Choosing operators to bound an ionization energy: 6 electrons in 6 orbitals of the cation [CH2+]Cl with its C–Cl bond stretched to 2.40 Å

The cation CH₂Cl⁺ (SMILES [CH2+]Cl), with its C–Cl bond stretched from 1.57 to 2.40 Å. Bond lengths in Å: C–H3, C–H4 1.10. We keep 6 electrons in 6 localized RHF/def2-SVP orbitals, and freeze the other 18. Filled in the mean field: 1 = σ(C–H3), 2 = σ(C–H4), 3 = p(Cl). Empty: 4 = p(C), 5 = σ*(C–H3), 6 = σ*(C–H4).

Let a_p and b_p remove an up and a down electron from orbital p, and E_pq = a_p†a_q + b_p†b_q. Then H = Σ h_pq E_pq + ½ Σ (pq|rs) (E_pq E_rs − δ_qr E_ps) is defined by these rounded integrals, with h_pq = h_qp and (pq|rs) = (qp|rs) = (rs|pq). Any others are set to zero. That can drop small repulsion integrals, apart from their mean field, which we add to h. With that and the rounding, this H is only a model of the active space. Energies are in millihartree.
h11 = −3000, h22 = −3000, h33 = −2008, h44 = −2628, h55 = −2027, h66 = −2027, h12 = −145, h15 = −241, h16 = −20, h25 = −20, h26 = −241, h34 = −71, h56 = −2
(11|11) = 730, (11|22) = 416, (11|33) = 188, (11|44) = 515, (11|55) = 642, (11|66) = 402, (22|22) = 730, (22|33) = 188, (22|44) = 515, (22|55) = 402, (22|66) = 642, (33|33) = 536, (33|44) = 215, (33|55) = 181, (33|66) = 181, (44|44) = 605, (44|55) = 469, (44|66) = 469, (55|55) = 637, (55|66) = 382, (66|66) = 637
(12|12) = 12, (14|14) = 50, (15|15) = 148, (16|16) = 19, (24|24) = 50, (25|25) = 19, (26|26) = 148, (34|34) = 7, (45|45) = 26, (46|46) = 26, (56|56) = 16
(11|12) = 10, (11|15) = 26, (11|16) = −12, (11|25) = 29, (11|26) = 94, (11|34) = 29, (11|56) = −4, (22|12) = 10, (22|15) = 94, (22|16) = 29, (22|25) = −12, (22|26) = 26, (22|34) = 29, (22|56) = −4, (33|12) = −3, (33|15) = 19, (33|16) = −8, (33|25) = −8, (33|26) = 19, (33|34) = −36, (33|56) = −8, (44|12) = 16, (44|15) = 115, (44|26) = 115, (44|34) = 35, (44|56) = −12, (55|12) = 4, (55|15) = −26, (55|16) = −9, (55|25) = 24, (55|26) = 88, (55|34) = 25, (55|56) = −4, (66|12) = 4, (66|15) = 88, (66|16) = 24, (66|25) = −9, (66|26) = −26, (66|34) = 25, (66|56) = −4
(12|15) = 10, (12|16) = 11, (12|25) = 11, (12|26) = 10, (12|56) = 9, (13|14) = 4, (14|24) = 27, (14|45) = 32, (14|46) = 16, (15|25) = −10, (15|26) = 37, (15|34) = 8, (15|56) = −10, (16|25) = 9, (16|26) = −10, (16|56) = 14, (23|24) = 4, (24|45) = 16, (24|46) = 32, (25|56) = 14, (26|34) = 8, (26|56) = −10, (45|46) = 11

Let E₁ be the lowest energy of this finite-basis H for 6 electrons with total spin 0 (sector 1), and E₂ that for 5 electrons with total spin 1/2 (sector 2), in the same orbitals. To bound E₂ − E₁ we need both energies from both sides. ⟨H⟩ is linear in the moments γ_pq = ⟨E_pq⟩ and Γ(pq|rs) = ⟨E_pq E_rs⟩ − δ_qr γ_ps, the spin-free one- and two-electron reduced density matrices (RDMs). As H is real, we can take the state to be real, with γ_pq = γ_qp and Γ(pq|rs) = Γ(rs|pq) = Γ(qp|sr). Minimizing ⟨H⟩ over all values of the moments that meet a chosen set of necessary conditions is a semidefinite program, and gives a lower bound (the variational 2-RDM method, or bootstrap).

Our operators are the excitations E_pq, the triplet excitations M_pq = √6 b_p†a_q, the singlet pairs S_pq = b_q a_p + b_p a_q, the triplet pairs T_pq = √6 a_q a_p, the hole pairs S† and T†, and c_p = √2 a_p and c†. The square roots only clear fractions. Averaging a state over all directions of its spin leaves γ and Γ unchanged, so we always do so, for trial states too. Then γ and Γ determine the averages of our operators' products. Normal ordering gives
⟨S_pq†S_rs⟩ = Γ(pr|qs) + Γ(ps|qr)
⟨T_pq†T_rs⟩ = Γ(pr|qs) − Γ(ps|qr)
For holes, add 2δ_pq w_rs + 2δ_rs w_pq − δ_ps w_rq − δ_rq w_ps to each Γ(pq|rs), where w = δ − γ.

The N-representability conditions that we impose are:
- Sum rules, two for the number of electrons and one for the total spin: in sector 1, Σ γ_pp = 6, Σ_r Γ(pq|rr) = 5γ_pq and Σ_r Γ(pr|rq) = −γ_pq, and in sector 2, Σ γ_pp = 5, Σ_r Γ(pq|rr) = 4γ_pq and Σ Γ(pq|qp) = −4.
- Box bounds: 0 ≤ γ_pp ≤ 2, 0 ≤ Γ(pp|qq) ≤ 4, and any other γ is within ±1 and Γ within ±2.
- ⟨A†A⟩ ≥ 0 for each single operator A above.
- The square O†O has ⟨O†O⟩ ≥ 0 for every real combination O of the operators in a chosen basis, so that their moment matrix ⟨A†B⟩ is positive semidefinite. It has a block for each type of operator, and the constant 1 counts as type E. Complete blocks give the P (S, T), Q (S†, T†) and G (E, M) conditions.

This H is small enough to diagonalize, so we do that first. To make a trial state for each sector, we take the main kets of its exact lowest state, and optimize and round their amplitudes. Each trial state, which we don't normalize, gives an upper bound. In its kets, pq creates the singlet pair a_p†b_q† + a_q†b_p†, pp creates a_p†b_p†, and a lone p creates a_p†.
ψ₁ = 200|11 22 33⟩ − 17|11 33 66⟩ − 17|22 33 55⟩ − 8|11 33 44⟩ − 8|22 33 44⟩ + 4|12 33 44⟩ − 3|15 26 33⟩ − 2|11 33 55⟩ − 2|12 33 55⟩ − 2|12 33 66⟩ − 2|22 33 66⟩ − |11 26 34⟩ − |15 22 34⟩ − |16 25 33⟩ + |33 55 66⟩
Its energy is U₁ ≈ −10908.620, and its correlation energy, counted from its first ket, is 33. The orbitals hold 1.98, 1.98, 2.00, 0.01, 0.02 and 0.02 electrons, each rounded separately.

ψ₂ = 200|11 22 3⟩ − 16|11 66 3⟩ − 16|22 55 3⟩ − 13|11 22 4⟩ − 8|11 44 3⟩ − 8|22 44 3⟩ + 5|12 44 3⟩ + 3|11 26 3⟩ + 3|15 22 3⟩ − 3|15 26 3⟩ − 2|11 25 3⟩ − 2|12 55 3⟩ − 2|12 66 3⟩ − 2|16 22 3⟩ − |11 55 3⟩ + |11 66 4⟩ − |16 25 3⟩ + |22 55 4⟩ − |22 66 3⟩ + |55 66 3⟩
Its energy is U₂ ≈ −10191.666, and its correlation energy, counted from its first ket, is 36. The orbitals hold 1.98, 1.98, 1.00, 0.01, 0.01 and 0.01 electrons, each rounded separately. We also solve each sector with complete blocks beforehand, and use those bounds and the exact energies to decide when to stop.

Each sector's gap is its U minus its lower bound, a gain is a rise of that bound, and the window on E₂ − E₁ is the sum of the two gaps. We use one basis for both sectors. We start from 73 operators, and add 4 by a quick search in sector 1 that, after each solve, takes the candidate with the highest estimated gain per operator. That gives this basis:
Complete blocks: E, M
Block S: S11, S22, S44, S55
The bounds are then −10920.69 and −10206.95.

At each step we look for single operators or groups of up to three that would rule out either sector's minimizer, and shortlist them by cheap estimates that use the trial states. We try each candidate by solving both sectors again, and keep the one that narrows the window most per operator. Those that we show or work through are picked afterwards: the winner, the best for each sector alone, and a sample that favours the better ones. We give each with the lowest eigenvalue that its block would have at each sector's minimizer. It can gain only where that is negative. Choices are made before rounding, and ties or very near ties are broken arbitrarily. Gains, losses and computed bounds follow from the rounded gaps, so a very small gain or loss shows as zero. Moments, matrix entries, weights and other diagnostics are each rounded from unrounded values, so they can disagree in the last digits, or show as zero when small. Numbers are computed in floating point unless they are called proved. Proved bounds are rounded outwards, and their differences come from the printed numbers. By the minimizer we mean the optimal moments, taken near their analytic centre if they aren't unique.

The dual solution is a certificate: it writes ⟨H⟩ as the bound plus nonnegative terms, such as weighted squares. A term's slack is its value in ψ, so the slacks add up to the gap and show where the bound, or ψ, falls short. In a tight certificate, an operator's square can therefore have a large weight only if the operator nearly annihilates ψ. A certificate's split into squares isn't unique, so squares that we quote in different places can come from different splits.

Step 1. The gaps are 12.07 and 15.28. We try 16 candidates, and show 6.
The minimizer in sector 2 has Γ(24|24) = −0.19 (−0.08 in ψ₂; coefficient 50 in ⟨H⟩, counting every term with this moment), Γ(46|46) = −0.006 (0.006 in ψ₂; coefficient 26 in ⟨H⟩), Γ(26|26) = −0.189 (−0.158 in ψ₂; coefficient 148 in ⟨H⟩), Γ(22|22) = 1.89, Γ(44|44) = 0.033 and Γ(66|66) = 0.012. For O = S66 + 0.7 S44 + 0.2 S22,
⟨O†O⟩ = 2Γ(66|66) + 0.98Γ(44|44) + 0.08Γ(22|22) + 2.8Γ(46|46) + 0.8Γ(26|26) + 0.56Γ(24|24) = 0.024 + 0.032 + 0.151 − 0.017 − 0.151 − 0.106 = −0.067, against 0.039 in ψ₂.
add | eigenvalue in sector 1 | in sector 2 | gain in sector 1 | in sector 2
S26 | −0.0034 | −0.0085 | 0.02 | 0.08
S34 | −0.0032 | −0.063 | 0.05 | 1.07
S66 | −0.10 | −0.11 | 3.02 | 3.23
S11†, S55†, S66† | −0.027 | −0.058 | 0.89 | 1.26
S33†, S34† | −0.0092 | −0.082 | 0.32 | 3.05
S33†, S44† | −0.023 | −0.019 | 0.59 | 0.44
We keep S66, which takes a singlet pair from σ*(C–H4). To see why S66 and S22 go together, note that S66|11 66 3⟩ = S22|11 22 3⟩. These kets have amplitudes −16 and 200 in ψ₂, so they cancel in S66 + 0.08 S22. Its square averages to 0.00094 in ψ₂, against 0.026 for S66 alone. The new certificate in sector 2 has S66 in the square of S66 + 0.34 S44 + 0.12 S22 + 0.06 S11 + …, with weight 78, and its cross terms with S66 supply 18 of the coefficient 19 of Γ(16|16) in ⟨H⟩.

Step 2. The gaps are 9.05 and 12.05. We try 15 candidates, and show 6.
Sector 1. Terms with most slack, taking at most one from each block: the square of E11 − E22 + 0.86 E55 − 0.86 E66 + … with weight 87 has 1.7; the square of M14 + M24 − 0.59 M45 − 0.59 M46 + … with weight 20 has 1.1.
The minimizer in sector 2 has Γ(45|46) = −0.008 (0.001 in ψ₂; coefficient 22 in ⟨H⟩) and Γ(24|24) = −0.15 (−0.08 in ψ₂; coefficient 50 in ⟨H⟩). For A = S56, B = S44, C = S22 and D = S11,
⟨A†A⟩ = Γ(55|66) + Γ(56|65) = 0.001
⟨A†B⟩ = 2Γ(45|46) = −0.0155, ⟨B†B⟩ = 2Γ(44|44) = 0.054
⟨A†C⟩ = 2Γ(25|26) = −0.017, ⟨B†C⟩ = 2Γ(24|24) = −0.295, ⟨C†C⟩ = 2Γ(22|22) = 3.80
⟨A†D⟩ = 2Γ(15|16) = −0.02, ⟨B†D⟩ = 2Γ(14|14) = −0.30, ⟨C†D⟩ = 2Γ(12|12) = −0.05, ⟨D†D⟩ = 2Γ(11|11) = 3.80
So O = A + 0.8B + 0.1C + 0.07D has ⟨O†O⟩ = −0.020, against 0.032 in ψ₂.
add | eigenvalue 1 | eigenvalue 2 | gain 1 | gain 2
S12 | −0.0048 | −0.0037 | 0.10 | 0.06
S56 | −0.016 | −0.018 | 0.39 | 0.36
S11†, S55† | −0.0013 | −0.031 | 0.00 | 0.63
S22†, S33†, S34† | −0.011 | −0.13 | 0.39 | 2.93
S22†, S66† | −0.0013 | −0.031 | 0.00 | 0.63
S33†, S34† | −0.010 | −0.075 | 0.39 | 2.93
We keep S33† and S34†. Note that S33†|11 22 4⟩ = −2 S34†|11 22 3⟩. These kets have amplitudes −13 and 200 in ψ₂, so they cancel in S33† − 0.13 S34†. Its square averages to 0.00011 in ψ₂, against 0.017 for S33† alone. The new certificate in sector 2 has S34† in the square of S33† − 0.11 S34†, with weight 81, and its cross terms with S34† supply −37 of the coefficient −72 of Γ(33|34) in ⟨H⟩.

Step 3. The gaps are 8.66 and 9.12. We try 25 candidates, and show 11.
Sector 2. Slack in each block or other part of the certificate, leaving out any that rounds to zero: single operators 0.4, E 4.5, M 3.1, S 1.1.
Sector 2. Terms with most slack: the square of E11 − E22 + 0.76 E55 − 0.76 E66 + … with weight 79 has 1.6; the square of S55 + S66 + 0.69 S44 + 0.17 S11 + … with weight 40 has 1.0.
The minimizer in sector 2 has γ33 = 1.002 (0.996 in ψ₂) and Γ(36|36) = 0.08 (0.00 in ψ₂; coefficient 0 in ⟨H⟩). For A = S33†, B = S34† and C = S66†,
⟨A†A⟩ = 4 − 4γ33 + 2Γ(33|33) = 0.0129
⟨A†B⟩ = −2γ34 + 2Γ(33|34) = 0.113, ⟨B†B⟩ = 2 − γ33 − γ44 + Γ(33|44) + Γ(34|43) = 0.99
⟨A†C⟩ = 2Γ(36|36) = 0.156, ⟨B†C⟩ = 2Γ(36|46) = −0.02, ⟨C†C⟩ = 4 − 4γ66 + 2Γ(66|66) = 3.96
So O = A − 0.1B − 0.04C has ⟨O†O⟩ = −0.0061, against 0.0073 in ψ₂.
add | eigenvalue 1 | eigenvalue 2 | gain 1 | gain 2
S12, S33, S56 | −0.042 | −0.29 | 1.19 | 0.86
S16 | −0.00019 | −0.00015 | 0.01 | 0.01
S25 | −0.00019 | −0.00015 | 0.01 | 0.01
S33 | −0.021 | −0.28 | 0.26 | 0.15
S34 | −0.0012 | −0.026 | 0.01 | 0.13
S56 | −0.016 | −0.020 | 0.42 | 0.40
S11† | −0.000033 | −0.034 | 0.00 | 0.00
S11†, S44†, S55† | −0.052 | −0.069 | 1.61 | 1.14
S26† | −0.0012 | −0.0010 | 0.00 | 0.00
S44† | −0.023 | −0.012 | 0.76 | 0.13
S66† | −0.0014 | −0.0062 | 0.00 | 0.02
We keep S11†, S44† and S55†. The new certificate in sector 1 has S44† in the square of S11† + 0.41 S33† + 0.09 S55† + 0.05 S44† + …, with weight 72, and its cross terms with S44† supply 15 of the coefficient 50 of Γ(14|14) in ⟨H⟩.

Step 4. The gaps are 7.05 and 7.98. We try 21 candidates, and show 8.
The minimizer in sector 2 has Γ(12|56) = −0.006 (−0.001 in ψ₂; coefficient 18 in ⟨H⟩) and Γ(12|55) = 0.011 (0.004 in ψ₂; coefficient 8 in ⟨H⟩). For A = T15, B = T26 and C = T25,
⟨A†A⟩ = Γ(11|55) − Γ(15|51) = 0
⟨A†B⟩ = Γ(12|56) − Γ(16|52) = −0.006, ⟨B†B⟩ = Γ(22|66) − Γ(26|62) = 0
⟨A†C⟩ = Γ(12|55) − Γ(15|52) = 0.017, ⟨B†C⟩ = Γ(22|56) − Γ(25|62) = −0.011, ⟨C†C⟩ = Γ(22|55) − Γ(25|52) = 0.04
So O = A + 0.5B − 0.2C has ⟨O†O⟩ = −0.0090, against 0.00065 in ψ₂.
add | eigenvalue 1 | eigenvalue 2 | gain 1 | gain 2
S26 | −0.00068 | −0.0051 | 0.01 | 0.06
S33 | −0.000046 | −0.13 | 0.00 | 0.02
S56 | −0.017 | −0.019 | 0.47 | 0.51
S22† | −0.0043 | −0.035 | 0.08 | 0.33
S22†, S66† | −0.029 | −0.068 | 0.93 | 1.31
T15, T25 | −0.0046 | −0.0061 | 0.39 | 0.54
T15, T25, T26 | −0.0084 | −0.0072 | 0.73 | 0.79
T15, T26 | −0.0078 | −0.0063 | 0.25 | 0.14
We keep S22† and S66†. Note that S22†|11 66 3⟩ = S66†|11 22 3⟩. These kets have amplitudes −16 and 200 in ψ₂, so they cancel in S22† + 0.08 S66†. Its square averages to 0.0065 in ψ₂, against 0.032 for S22† alone. The new certificate in sector 2 has S66† in the square of S22† + 0.45 S11† + 0.1 S66† + 0.07 S44† + …, with weight 50, and its cross terms with S66† supply 8.7 of the coefficient 19 of Γ(16|16) in ⟨H⟩.

Step 5. The gaps are 6.12 and 6.67. We try 19 candidates, and show 7.
The minimizer in sector 2 has Γ(45|46) = −0.007 (0.001 in ψ₂; coefficient 22 in ⟨H⟩) and Γ(14|24) = −0.08 (−0.05 in ψ₂; coefficient 54 in ⟨H⟩). For A = S56, B = S44 and C = S12,
⟨A†A⟩ = Γ(55|66) + Γ(56|65) = 0.004
⟨A†B⟩ = 2Γ(45|46) = −0.014, ⟨B†B⟩ = 2Γ(44|44) = 0.030
⟨A†C⟩ = Γ(15|26) + Γ(16|25) = −0.10, ⟨B†C⟩ = 2Γ(14|24) = −0.17, ⟨C†C⟩ = Γ(11|22) + Γ(12|21) = 1.96
So O = A + 0.7B + 0.1C has ⟨O†O⟩ = −0.025, against 0.010 in ψ₂.
add | eigenvalue 1 | eigenvalue 2 | gain 1 | gain 2
S12 | −0.011 | −0.011 | 0.27 | 0.45
S12, S56 | −0.023 | −0.026 | 0.69 | 0.86
S26 | −0.0053 | −0.0080 | 0.05 | 0.10
S33, S56 | −0.013 | −0.053 | 0.32 | 0.42
S56 | −0.013 | −0.013 | 0.32 | 0.42
S12† | −0.0053 | −0.0055 | 0.15 | 0.18
T15, T25 | −0.0039 | −0.0053 | 0.37 | 0.47
We keep S12 and S56.

Step 6. The gaps are 5.43 and 5.81. We try 17 candidates, and show 9.
Sector 2. The off-diagonal moments that lower the minimizer's energy most, relative to ψ₂, are Γ(15|15) = −0.176 (−0.158 in ψ₂; coefficient 148 in ⟨H⟩), Γ(26|26) = −0.176 (−0.158 in ψ₂; coefficient 148 in ⟨H⟩) and γ12 = 0.008 (0.000 in ψ₂; coefficient −290 in ⟨H⟩).
The minimizer in sector 1 has Γ(33|33) = 1.984 (2.000 in ψ₁). For A = S33†, B = S15†, C = S26† and D = S12†,
⟨A†A⟩ = 4 − 4γ33 + 2Γ(33|33) = 0.0008
⟨A†B⟩ = 2Γ(13|53) = −0.0023, ⟨B†B⟩ = 2 − γ11 − γ55 + Γ(11|55) + Γ(15|51) = 0.0053
⟨A†C⟩ = 2Γ(23|63) = −0.0023, ⟨B†C⟩ = Γ(12|56) + Γ(16|52) = −0.0058, ⟨C†C⟩ = 2 − γ22 − γ66 + Γ(22|66) + Γ(26|62) = 0.0053
⟨A†D⟩ = 2Γ(13|23) = −0.002, ⟨B†D⟩ = −γ25 + Γ(11|25) + Γ(12|51) = −0.002, ⟨C†D⟩ = −γ16 + Γ(12|26) + Γ(16|22) = −0.002, ⟨D†D⟩ = 2 − γ11 − γ22 + Γ(11|22) + Γ(12|21) = 0.010
So O = A + 0.9B + 0.9C + 0.3D has ⟨O†O⟩ = −0.011, against 0.0080 in ψ₁.
add | eigenvalue 1 | eigenvalue 2 | gain 1 | gain 2
S15 | −0.012 | −0.014 | 0.30 | 0.39
S16 | −0.0020 | −0.0028 | 0.06 | 0.09
S26 | −0.012 | −0.014 | 0.30 | 0.39
S12† | −0.0079 | −0.033 | 0.35 | 0.29
S12†, S15†, S26† | −0.013 | −0.034 | 0.56 | 0.43
S16† | −0.00035 | −0.00055 | 0.01 | 0.01
S25† | −0.00035 | −0.00055 | 0.01 | 0.01
T15, T25 | −0.0034 | −0.0051 | 0.34 | 0.49
T16, T26 | −0.0034 | −0.0051 | 0.34 | 0.49
We keep S15, which takes a singlet pair from σ(C–H3) and σ*(C–H3). Since S15 takes an electron from the nearly empty σ*(C–H3), it nearly annihilates ψ₂, and its square averages to only 0.0025 there. The new certificate in sector 2 has S15 in the square of S55 − 0.71 S15 − 0.2 S44 − 0.15 S56 + …, with weight 93, and its cross terms with S15 supply 51 of the coefficient 64 of Γ(14|54) in ⟨H⟩.

Step 7. The gaps are 5.13 and 5.42. We try 15 candidates, and show 9.
Sector 1. Slack by part: single operators 0.5, E 2.9, M 1.1, S 0.4, S† 0.2.
The minimizer in sector 2 has Γ(25|65) = −0.0048 (0.000 in ψ₂; coefficient 28 in ⟨H⟩), Γ(15|15) = −0.174 (−0.158 in ψ₂; coefficient 148 in ⟨H⟩), Γ(11|11) = 1.97, Γ(12|16) = −0.003, Γ(22|66) = 0.001, Γ(26|62) = 0.001 and Γ(55|55) = 0.0165. For O = S26 + 0.9 S55 + 0.1 S11,
⟨O†O⟩ = [Γ(22|66) + Γ(26|62)] + 1.62Γ(55|55) + 0.02Γ(11|11) + 3.6Γ(25|65) + 0.4Γ(12|16) + 0.36Γ(15|15) = 0.0020 + 0.0267 + 0.0394 − 0.0173 − 0.0012 − 0.0626 = −0.0130, against 0.0053 in ψ₂.
add | eigenvalue 1 | eigenvalue 2 | gain 1 | gain 2
S16 | −0.0010 | −0.0012 | 0.03 | 0.04
S26 | −0.012 | −0.012 | 0.36 | 0.50
S33 | −0.00035 | −0.16 | 0.01 | 0.01
S12† | −0.0080 | −0.037 | 0.34 | 0.19
S25† | −0.0025 | −0.00062 | 0.01 | 0.01
S26† | −0.011 | −0.0042 | 0.16 | 0.08
T15, T16, T26 | −0.0076 | −0.0084 | 0.51 | 0.65
T15, T26 | −0.0052 | −0.0054 | 0.12 | 0.15
T16, T26 | −0.0036 | −0.0049 | 0.37 | 0.50
We keep S26, which takes a singlet pair from σ(C–H4) and σ*(C–H4). Since S26 takes an electron from the nearly empty σ*(C–H4), it nearly annihilates ψ₂, and its square averages to only 0.0025 there. The new certificate in sector 2 has S26 in the square of S26 − 0.74 S66 + 0.48 S15 + 0.09 S55 + …, with weight 76, and its cross terms with S26 supply 26 of the coefficient 28 of Γ(25|65) in ⟨H⟩.

Step 8. The gaps are 4.77 and 4.92. We try 15 candidates, and show 5.
Sector 2. Terms with most slack: the square of E12 − E21 − 0.95 E11 + 0.95 E22 + … with weight 24 has 1.1; the square of M15 + M26 − 0.86 M12 − 0.86 M21 + … with weight 10 has 0.6; the square of S15 + S26 − 0.95 S55 − 0.95 S66 + … with weight 36 has 0.31.
The minimizer in sector 2 has Γ(16|52) = 0.005 (0.000 in ψ₂; coefficient 18 in ⟨H⟩), Γ(12|56) = −0.005 (−0.001 in ψ₂; coefficient 18 in ⟨H⟩), Γ(11|55) = 0.001, Γ(15|51) = 0.001, Γ(22|66) = 0.001 and Γ(26|62) = 0.001. For O = T15 + T26,
⟨O†O⟩ = [Γ(11|55) − Γ(15|51)] + [Γ(22|66) − Γ(26|62)] + 2[Γ(12|56) − Γ(16|52)] = 0.0000 + 0.0000 − 0.0200 = −0.0200, against 0.0012 in ψ₂.
add | eigenvalue 1 | eigenvalue 2 | gain 1 | gain 2
S12† | −0.0076 | −0.049 | 0.37 | 0.15
S56† | −0.000024 | −0.010 | 0.00 | 0.02
T15, T25 | −0.0029 | −0.0040 | 0.32 | 0.44
T15, T25, T26 | −0.0048 | −0.011 | 0.37 | 0.57
T15, T26 | −0.0032 | −0.010 | 0.06 | 0.19
We keep S12†, which puts a singlet pair into σ(C–H3) and σ(C–H4). The new certificate in sector 1 has S12† in the square of S11† + S22† + 0.82 S12† + 0.12 S44† + …, with weight 44, and its cross terms with S12† supply all of the coefficient −290 of γ12 in ⟨H⟩.

Step 9. The gaps are 4.40 and 4.77. We try 14 candidates, and show 5.
Sector 2. Slack by part: single operators 0.53, E 2.13, M 1.21, S 0.59, S† 0.31.
The minimizer in sector 2 has Γ(12|55) = 0.007 (0.004 in ψ₂; coefficient 8 in ⟨H⟩) and Γ(15|52) = −0.0047 (−0.0022 in ψ₂; coefficient −20 in ⟨H⟩). For A = T15 and B = T25,
⟨A†A⟩ = Γ(11|55) − Γ(15|51) = 0
⟨A†B⟩ = Γ(12|55) − Γ(15|52) = 0.0118, ⟨B†B⟩ = Γ(22|55) − Γ(25|52) = 0.037
So O = A − 0.3B has ⟨O†O⟩ = −0.0038, against 0.0016 in ψ₂.
add | eigenvalue 1 | eigenvalue 2 | gain 1 | gain 2
S25 | −0.0034 | −0.0021 | 0.10 | 0.10
S26† | −0.0061 | −0.0040 | 0.13 | 0.08
S56† | −0.0021 | −0.013 | 0.12 | 0.07
T15, T16, T26 | −0.0042 | −0.0086 | 0.35 | 0.48
T15, T25 | −0.0031 | −0.0034 | 0.32 | 0.39
We keep T15 and T25.

Step 10. The gaps are 4.08 and 4.38. We try 15 candidates, and show 9.
Sector 1. Terms with most slack: the square of E21 − 0.96 E22 − 0.93 E66 + 0.76 E11 + … with weight 30 has 0.9; the square of M11 + 0.65 M21 − 0.64 M44 + 0.59 M22 + … with weight 15 has 0.42.
Sector 1. Off the diagonal, the energy is lowered most by γ34 = 0.016 (0.000 in ψ₁; coefficient −142 in ⟨H⟩), Γ(14|24) = −0.08 (−0.04 in ψ₁; coefficient 54 in ⟨H⟩), Γ(11|26) = −0.009 (0.000 in ψ₁; coefficient 188 in ⟨H⟩) and Γ(26|26) = −0.177 (−0.168 in ψ₁; coefficient 148 in ⟨H⟩).
The minimizer in sector 2 has Γ(16|52) = 0.0032 (0.0003 in ψ₂; coefficient 18 in ⟨H⟩) and Γ(12|56) = −0.0035 (−0.0006 in ψ₂; coefficient 18 in ⟨H⟩). For A = T26, B = T15 and C = T16,
⟨A†A⟩ = Γ(22|66) − Γ(26|62) = 0
⟨A†B⟩ = Γ(12|56) − Γ(16|52) = −0.007, ⟨B†B⟩ = Γ(11|55) − Γ(15|51) = 0.001
⟨A†C⟩ = Γ(12|66) − Γ(16|62) = 0.011, ⟨B†C⟩ = Γ(11|56) − Γ(15|61) = 0.001, ⟨C†C⟩ = Γ(11|66) − Γ(16|61) = 0.04
So O = A + 0.8B − 0.3C has ⟨O†O⟩ = −0.014, against 0.0021 in ψ₂.
add | eigenvalue 1 | eigenvalue 2 | gain 1 | gain 2
S16 | −0.0030 | −0.0023 | 0.10 | 0.13
S25 | −0.0024 | −0.0020 | 0.06 | 0.07
S16† | −0.00026 | −0.00063 | 0.00 | 0.01
S26† | −0.0066 | −0.0045 | 0.13 | 0.09
S56† | −0.0022 | −0.014 | 0.12 | 0.06
T12 | −0.000068 | −0.0012 | 0.00 | 0.10
T16 | −0.00053 | −0.00077 | 0.03 | 0.03
T16, T26 | −0.0056 | −0.010 | 0.41 | 0.47
T56 | −0.00048 | −0.00063 | 0.02 | 0.03
We keep T16 and T26. The new certificate in sector 2 has T16 in the square of T26 − 0.17 T16 + 0.15 T15 − 0.04 T25, with weight 201, and its cross terms with T16 supply 2.9 of the coefficient 18 of Γ(12|65) in ⟨H⟩.

With 17 operators added, the gaps are 3.67 and 3.91. We stop here to keep the program small. Complete blocks would leave 3.01 and 3.17.

The sum-of-squares certificate for the conditions that we chose, rounded to rational numbers and verified in exact arithmetic, proves E₁ ≥ −10912.30. These are some of its main squares:
weight | operator | slack
384 | E15 + 0.19 E44 + 0.16 E22 − 0.42 + … | 0.24
376 | E26 + 0.16 E44 + 0.15 E11 − 0.37 + … | 0.21
87 | S22† + 0.34 S12† + 0.24 S11† + 0.09 S66† + … | 0.10
82 | S11† + 0.27 S12† + 0.09 S55† + 0.05 S44† + … | 0.07
Note that S22†|11 33 66⟩ = S66†|11 22 33⟩. These kets have amplitudes −17 and 200 in ψ₁, so they cancel in S22† + 0.085 S66†. Its square averages to 0.0068 in ψ₁, against 0.035 for S22† alone.

The sum-of-squares certificate for the conditions that we chose, rounded to rational numbers and verified in exact arithmetic, proves E₂ ≥ −10195.58. These are some of its main squares:
weight | operator | slack
341 | E26 + 0.21 E44 + 0.18 E11 − 0.47 + … | 0.26
332 | E15 + 0.18 E44 + 0.17 E22 − 0.41 + … | 0.21
251 | E11 + 0.94 E44 + 0.89 E55 − 3.75 + … | 0.23
97 | S55 − 0.3 S15 + 0.13 S44 + 0.1 S11 + … | 0.08
Note that S55|22 55 3⟩ = S11|11 22 3⟩. These kets have amplitudes −16 and 200 in ψ₂, so they cancel in S55 + 0.08 S11. Its square averages to 0.00094 in ψ₂, against 0.026 for S55 alone.

With the trial states, we have proved −10912.30 ≤ E₁ ≤ −10908.61 and −10195.58 ≤ E₂ ≤ −10191.66, and so 713.03 ≤ E₂ − E₁ ≤ 720.64. In particular, sector 1 is the lower. This holds for this rounded H, and is not a bound for the real molecule. Our earlier diagonalization gave E₂ − E₁ ≈ 716.90.